Quantum free energy of scalar vibrations on the edge-decorated diamond lattice with two types of bond at T = 1/4

The infinite edge-decorated diamond lattice has sites A to F in each cell (r₁,r₂,r₃). With a bare letter meaning cell 0, the bonds of type 1 are the translates of A–B, B–C, B–D and B–E(−1,0,0); those of type 2 are the translates of A–F(0,0,−1), C–F(0,−1,0), D–F and E–F. Each site has one displacement u, with mass 1. Bonds have energy ½κ(u − u′)², with κ = 1 on type 1 and 2 on type 2. With ħ and Boltzmann's constant 1, bound W, the excess of the quantum over the classical free energy per mode.

Bounds are rounded outwards (lower ones down, upper ones up), and the gaps between them come from the printed numbers. The factor by which the site weights grow is rounded up to a multiple of 1/2.

W is the mean of g = T ln(sinh y/y), y = 2√x, over the eigenvalues x = ω² of D, the matrix of force constants. As a sum of T ln(1 + x/ν²) over Matsubara frequencies ν, g(x) has derivatives of alternating sign. The absolute entries of D map the site weights (1, 1, 1, 1, 1, 3) to (10, 8, 10, 10, 10, 32), at most 11 times as much, so x ≤ 11.

Summing the squares in a row of Dᵏ gives the diagonal of D²ᵏ.
At A, C, D and E, D²: 3² + 2² + 1² = 14; D⁴: 22² + 14² + 7² + 3×4² + 3×1² = 780; D⁶: 228² + 93² + 3×56² + 45² + 3×10² + 3×4² + 3×2² = 72426; D⁸: 2346² + 780² + 3×628² + 303² + 3×79² + 3×72² + 3×36² + 18×4² = 7425528.
At B, D²: 4² + 4×1² = 20; D⁴: 20² + 4×7² + 4×2² = 612; D⁶: 108² + 4×45² + 4×30² + 12×4² = 23556; D⁸: 612² + 4×354² + 4×303² + 12×72² + 12×4² = 1305444.
At F, D²: 8² + 4×2² = 80; D⁴: 80² + 4×22² + 4×2² = 8352; D⁶: 816² + 4×228² + 4×30² + 12×2² = 877440; D⁸: 8352² + 4×2346² + 4×354² + 12×36² + 12×4² = 92287776.

For k = 0, 1, …, the moments mₖ = ⟨xᵏ⟩ begin 1, 4, 26, 216, 2014, 19764, 198450, 2014128. The means of (11 − x)xᵏ begin 7, 18, 70, 362, 2390, 18954.

A Gauss, Radau or Lobatto rule replaces the spectrum by a few weighted nodes with the same moments up to order K, fixing none, one or both ends of x's range as nodes. The others are the roots of a polynomial that is orthogonal under the weight which vanishes at those ends. The rule integrates a Hermite interpolant of g, whose remainder has one sign, so rules with a node at 0 give lower bounds and the others upper bounds.
K = 1: Lobatto gives (7/11) g(0) + (4/11) g(11), so W ≥ 0.368.
   Gauss gives g(4), so W ≤ 0.481.
K = 2: Radau gives (5/13) g(0) + (8/13) g(13/2), so W ≥ 0.427.
   Radau gives (49/59) g(18/7) + (10/59) g(11) ≈ 0.280 + 0.172, so W ≤ 0.452.
K = 3: Lobatto gives (83/385) g(0) + (729/1120) g(35/9) + (47/352) g(11) ≈ 0 + 0.3056 + 0.1351, so W ≥ 0.4407.
   Gauss, from the roots of 5x² − 56x + 94, gives 0.7257 g((28 − √314)/5) + 0.2743 g((28 + √314)/5) ≈ 0.2028 + 0.2438, so W ≤ 0.4466.
K = 4: Radau, from the roots of 47x² − 610x + 1427, gives (209/1427) g(0) + 0.6512 g(3.062) + 0.2023 g(9.917) ≈ 0 + 0.2528 + 0.1904, so W ≥ 0.4432.
   Radau, from the roots of 83x² − 637x + 808, gives 0.58355 g(1.6034) + 0.3077 g(6.071) + (209/1922) g(11) ≈ 0.1319 + 0.2031 + 0.1100, so W ≤ 0.4450.
K = 5: Lobatto, from the roots of 101x² − 1105x + 2266, gives 0.1220 g(0) + 0.628418 g(2.73378) + 0.1657264 g(8.206811) + 0.083814 g(11) ≈ 0 + 0.222515 + 0.136340 + 0.084820, so W ≥ 0.44367.
   Gauss, from the roots of 209x³ − 3170x² + 11469x − 8600, gives 0.36431 g(1.0161) + 0.458162 g(3.98232) + 0.177527 g(10.1690) ≈ 0.054998 + 0.219183 + 0.170062, so W ≤ 0.44425.
K = 6: Radau, from the roots of 1075x³ − 18136x² + 82755x − 99826, gives 0.08156 g(0) + 0.45368 g(1.9274) + 0.29511 g(4.7065) + 0.169647 g(10.2368) ≈ 0 + 0.12004 + 0.16068 + 0.16327, so W ≥ 0.44399.
   Radau, from the roots of 507x³ − 7151x² + 23686x − 15616, gives 0.316163 g(0.87712) + 0.490414 g(3.67684) + 0.143603 g(9.5506) + 0.0498201 g(11) ≈ 0.04177 + 0.22035 + 0.13162 + 0.05042, so W ≤ 0.44416.

Gaps are relative to the last row's midpoint, W ≈ 0.444, and K = 9 is skipped.
K | W ≥ | W ≤ | gap/W
6 | 0.44399 | 0.44416 | 0.038%
7 | 0.444021 | 0.444068 | 0.011%
8 | 0.4440591 | 0.4440654 | 0.0014%
10 | 0.44406097 | 0.44406167 | 0.00016%
11 | 0.44406138 | 0.44406158 | 4.5×10⁻⁵%
These rules and 16 exact moments took 0.2 s. The Wigner–Kirkwood series begins 2/3 − 26/45 + 128/105 − 16112/4725 ≈ −2.102, with growing terms from the second on. At K = 8, knowing only x ≤ 22 gives W ≤ 0.4440664, and having no ceiling W ≤ 0.4440676, which multiply the gap by 1.2 and 1.3.

The derivatives of √x and ln x alternate too, so the K = 11 rules put the zero-point energy per mode at 0.9179 ≤ ⟨ω⟩/2 ≤ 0.9199. For the classical free energy T⟨ln(ω/T)⟩ they give only the upper bound 0.4724, since the lower rule has a node at ω = 0.